Temple and Lehmann bounds for a potential that changes its power in two dimensions, |m| = 1

In the continuum in two dimensions, H = −∇² + V(r) (ħ = 1, mass ½), with V(r) = 30(1 + r²)^(1/4). Bound the lowest level E with |m| = 1, using N-term polynomials in r times r^(3/2) e^(−2r) or in r² times r^(3/2) e^(−r²) as reduced radial functions. Errors are relative to the kinetic energy.

Bounds are rounded outwards (lower ones down, upper ones up), and Temple's parameter ρ is rounded down. Errors and the gap come from the printed numbers.

Temple's bound, E ≥ ⟨H⟩ − σ²/(ρ − ⟨H⟩) with σ² = ⟨H²⟩ − ⟨H⟩², follows from (H − E)(H − ρ) ≥ 0. It needs a ρ above ⟨H⟩ and no higher than the rest of this sector's spectrum. Interval arithmetic shows V + 0.75/r² ≥ 57.878 + 0.15032064/sinh²(0.46r) − 27.446636 sech²(0.46r). That Pöschl–Teller potential, a constant plus α²s(s − 1)/sinh²(αr) − α²b(b + 1) sech²(αr) with α = 0.46, s = 1.48 and b = 10.9, adds −α²(b − s − 2n)² to that constant for n nodes. It therefore has its second level at 57.878 − (0.46·7.42)² ≈ 46.228, so take ρ = 46.2. For reference, node counting gives 39.29408752 < E < 39.29408753, with a kinetic energy near 4.02. The tables give the N-term Ritz upper bound, that state's variance and Temple bound, and Lehmann's lower bound. Brackets give errors from the middle of the node count's interval.

For u = r^(3/2) e^(−2r), Hu/u = 6/r − 4 + 30(1 + r²)^(1/4). ⟨1/r⟩ = 4/3 ≈ 1.3333333 and ⟨(1 + r²)^(1/4)⟩ ≈ 1.1973225, so ⟨H⟩ ≈ 39.91967. The square is 36/r² − 48/r + 16 + 900√(1 + r²) + 360(1 + r²)^(1/4)/r − 240(1 + r²)^(1/4), so ⟨H²⟩ ≈ 96.00000 − 64.00000 + 16.00000 + 1308.65332 + 542.61956 − 287.35739 ≈ 1611.915 and σ² ≈ 18.335. Temple subtracts 18.335/6.2803 ≈ 2.919.
With u normalized and ru added, the matrices of 1, H and H² are S ≈ [[1, 1], [1, 1.25]], H ≈ [[39.9197, 40.0605], [40.0605, 52.3273]] and G ≈ [[1611.92, 1607.46], [1607.46, 2214.13]]. From the unrounded entries, Ritz's equation is λ² − 88.4232λ + 1936.17 ≈ 0. Lehmann's bound, the best Temple bound in the span, is the root below ρ of det(G − ρH − λ(H − ρS)), here λ² − 123.882λ + 3286.61 ≈ 0.
N | Ritz | its σ² | its Temple bound | Lehmann
1 | 39.92 (16%) | 18.3 | 37.00 (57%) | 37.00 (57%)
2 | 39.92 (16%) | 20.55 | 36.64 (66%) | 38.48 (20%)
3 | 39.47 (4.4%) | 3.46 | 38.95 (8.6%) | 39.196 (2.4%)
4 | 39.319 (0.62%) | 1.67 | 39.07 (5.6%) | 39.218 (1.9%)
6 | 39.306 (0.30%) | 0.752 | 39.196 (2.4%) | 39.283 (0.28%)
8 | 39.29452 (0.011%) | 0.0777 | 39.283 (0.28%) | 39.2908 (0.082%)
At N = 8 (1.9 s), the Ritz state's innermost 1% of probability carries 80% of σ², and its outermost 1% carries 6%.

For u = r^(3/2) e^(−r²), Hu/u = 8 − 4r² + 30(1 + r²)^(1/4). ⟨r²⟩ = 1 and ⟨(1 + r²)^(1/4)⟩ ≈ 1.1769856, so ⟨H⟩ ≈ 39.309568. The square is 64 − 64r² + 16r⁴ + 900√(1 + r²) + 480(1 + r²)^(1/4) − 240r²(1 + r²)^(1/4), so ⟨H²⟩ ≈ 64.0000 − 64.0000 + 24.0000 + 1255.1919 + 564.9531 − 298.6742 ≈ 1545.4708 and σ² ≈ 0.2287. Temple subtracts 0.2287/6.890 ≈ 0.03319.
Adding r²u gives S ≈ [[1, 1], [1, 1.5]], H ≈ [[39.3096, 39.3343], [39.3343, 62.6435]] and G ≈ [[1545.47, 1547.81], [1547.81, 2635.19]]. From the unrounded entries, Ritz's equation is λ² − 85.878588λ + 1830.6068 ≈ 0. Lehmann's is λ² − 89.65712λ + 1978.815 ≈ 0.
N | Ritz | its σ² | its Temple bound | Lehmann
1 | 39.310 (0.40%) | 0.229 | 39.276 (0.45%) | 39.276 (0.45%)
2 | 39.3094 (0.38%) | 0.225 | 39.276 (0.45%) | 39.280 (0.35%)
3 | 39.29447 (0.0095%) | 0.0108 | 39.2929 (0.030%) | 39.29315 (0.023%)
4 | 39.29429 (0.0050%) | 0.00587 | 39.29343 (0.016%) | 39.29348 (0.015%)
6 | 39.2940939 (0.00016%) | 0.000286 | 39.294052 (0.00088%) | 39.294053 (0.00086%)
8 | 39.29408791 (9.6×10⁻⁶%) | 0.0000231 | 39.2940845 (0.000075%) | 39.2940846 (0.000073%)
At N = 8 (1.6 s), the Ritz state's innermost 1% of probability carries 16% of σ², and its outermost 1% carries 25%. The node count's ρ = 46.35 would take Lehmann's bound to 39.2940847 (0.000070%).

With ρ = 46.2, the tables give at best 39.2940846 ≤ E ≤ 39.29408791, a gap of 0.000082%.